Moment hierarchy for the spin-1/2 XXZ model on a bond-depleted triangular lattice, J = (1, 0.8, 0.8, 0.4), Δ = 2

Spins 1/2 with Pauli matrices X, Y, Z sit on an infinite triangular lattice with 1/3 of its bonds removed. Its 2D cell has eight sites (A1 to A4, B1, B2, C1, C2), and A2(−1,0) is A2 shifted by (−1,0) cells. Each cell's 16 bonds form four symmetry classes:
class 1, J₁ = 1: A1–A2, A1–A2(−1,0), A3–A4, A3–A4(−1,0) (making chains)
class 2, J₂ = 0.8: A1–B2, A2–B1, A3–B2(0,−1), A4–B1 (making three-site paths)
class 3, J₃ = 0.8: A1–C1, A2–C2(0,1), A3–C1, A4–C2 (making three-site paths)
class 4, J₄ = 0.4: A1–B1(−1,0), A2–B2, A3–B1, A4–B2(1,−1) (making three-site paths)
H = Σ J (XᵢXⱼ + YᵢYⱼ + Δ ZᵢZⱼ) counts each bond once, with Δ = 2. Bound the ground-state energy per site, e.

Bounds and proved ranges are rounded outwards (lower ends down, upper ends up). Gaps and percentages come from the printed numbers.

Let t₁, t₂, t₃, t₄ be the means of ⟨XX + YY⟩ over each class and z₁, z₂, z₃, z₄ those of ⟨ZZ⟩ over each class. Then e = 0.5 t₁ + 0.4 t₂ + 0.4 t₃ + 0.2 t₄ + z₁ + 0.8 z₂ + 0.8 z₃ + 0.4 z₄. Averaged over spin rotations about z, a bond has ⟨XX⟩ = ⟨YY⟩ = t/2. One bond splits into blocks with ZZ = −1 and 1, with levels −4, 0, 2 in class 1; −3.2, 0, 1.6 in classes 2 and 3; −1.6, 0, 0.8 in class 4. Term by term, e ≥ −(1/2) × 4 − 3.2 − (1/2) × 1.6 = −6.0000.

Any state bounds e from above. These repeat a unit along the given cell vectors, perhaps with commuting or disjoint gates on top, so that interval arithmetic can evaluate them on the infinite lattice.
optimized unit | repeated by | e ≤
eight unentangled spins | (1,0) (0,1) | −2.2 + 10⁻⁶
eight spins with 16 commuting gates exp(−iθSᶻSᶻ), one a bond, in local axes | (1,0) (0,1) | −2.5024
one 16-site cluster | (1,0) (0,2) | −2.4454
one 16-site cluster joined by four 4-site gates | (1,0) (0,2) | −2.5179

The matrix ⟨P†Q⟩ over any list of operators is positive semidefinite in every state. A ground state averaged over symmetries keeps its energy, so entries can be equated under translations and 4 point operations, and many vanish or coincide by spin symmetries and time reversal. Optimizing over the remaining entries, or moments, is a semidefinite program, whose dual certificate is verified in interval arithmetic. Lists are centred on A1, B1 and C1, with 1 included, and reach is the sum of an operator's sites' distances from the centre, in bonds. For example, with A1, A2, B2, C1 as sites 0 to 3, the matrix's real part includes
P \ Q | X₀ | X₁ | X₂ | iZ₀Y₂ | iZ₀Y₃
X₀ | 1 | (1/2)t₁ | (1/2)t₂ | (1/2)t₂ | (1/2)t₃
X₁ | (1/2)t₁ | 1 | (1/2)t₄ | 0 | 0
X₂ | (1/2)t₂ | (1/2)t₄ | 1 | −z₂ | 0
iZ₀Y₂ | (1/2)t₂ | 0 | −z₂ | 1 | ⟨Y₂Y₃⟩
iZ₀Y₃ | (1/2)t₃ | 0 | 0 | ⟨Y₂Y₃⟩ | 1

rung | operators added (how many at each centre) | moments | e ≥ | relative gap to −2.5179 | seconds
1 | X, Y, Z to reach 1 (18+15+9); H's own bond strings to reach 1 (15+12+6) | 32 | −2.6882 | 6.8% | <0.1
2 | X, Y, Z to reach 4 (171+177+141); H's own bond strings to reach 4 (75+72+48) | 1169 | −2.6881 | 6.8% | 0.7
3 | other Pauli strings on bonds to reach 2 (42+36+12) | 1228 | −2.5825 | 2.6% | 1
4 | X, Y, Z to reach 8 (633+645+579); other Pauli strings on bonds to reach 5 (282+264+192) | 4361 | −2.5770 | 2.3% | 40

Starting from rung 3's −2.5825, each group of operators is either dropped or extended by one shell, and the extensions' gains were used to choose rung 4:
operators | e ≥ if dropped | next reach (how many) | moments | e ≥ if extended
X, Y, Z | −2.6881 | 5 (261+255+219) | 1482 | −2.5796
H's own bond strings | −2.5825 | 5 (141+132+96) | 2064 | −2.5825
other Pauli strings on bonds | −2.6881 | 3 (108+108+60) | 1775 | −2.5798
Of the extensions that were run, that of X, Y, Z gains most, 0.0029 or 4.5% of that rung's gap.

Rung 4 raises the −6.0000 found by hand to −2.5770, with a separate certificate that isn't printed. So −2.5770 ≤ e ≤ −2.5179, which is 0.3179 to 0.3770 below the unentangled state's −2.2. Diagonalizing 16 sites with periods (2,0) (0,1) gives an uncertified −2.5358. Minimizing and maximizing a mean under rung 3 and e ≤ −2.5179 bounds it too.
symmetry-averaged mean | rung 4, uncertified | best trial state | proved range
t₁ | −0.417 | −0.375 | −0.737 to −0.080
t₂ | −0.675 | −0.570 | −1.070 to −0.244
t₃ | −0.598 | −0.476 | not run
t₄ | 0.001 | 0.052 | not run
z₁ | −0.768 | −0.822 | not run
z₂ | −0.855 | −0.889 | not run
z₃ | −0.855 | −0.889 | not run
z₄ | 0.689 | 0.806 | 0.140 to 0.913
XX on A1–C2(−1,1) (2 steps) | 0.056 | not run | −0.157 to 0.257
XX on A1–B1 (2 steps) | 0.028 | not run | −0.180 to 0.259
XX on A1–C1(−1,0) (3 steps) | −0.042 | not run | −0.285 to 0.251
XX on A1–A3(−1,1) (3 steps) | −0.0004 | not run | not run
XX on A1–C2(−2,1) (4 steps) | 0.008 | not run | not run

At other values of Δ, rung 3 and a state with commuting gates, its repeating unit and angles chosen afresh for each row, give these bounds, beside some of the rung's uncertified means:
Δ | e ≥ | e ≤ | relative gap | z₁ | z₂ | z₃ | z₄ | XX on A1–C2(−1,1)
0.5 | −1.5343 | −1.4066 | 9.1% | −0.24 | −0.42 | −0.36 | 0.01 | 0.37
1 | −1.7848 | −1.5884 | 12% | −0.36 | −0.55 | −0.54 | 0.11 | 0.25
1.5 | −2.1429 | −2.0263 | 5.8% | −0.62 | −0.76 | −0.76 | 0.49 | 0.11
2.5 | −3.0615 | −3.0014 | 2.0% | −0.84 | −0.90 | −0.90 | 0.78 | 0.04
3 | −3.5624 | −3.5145 | 1.4% | −0.88 | −0.93 | −0.93 | 0.84 | 0.03
4 | −4.5990 | −4.5651 | 0.74% | −0.93 | −0.96 | −0.96 | 0.91 | 0.02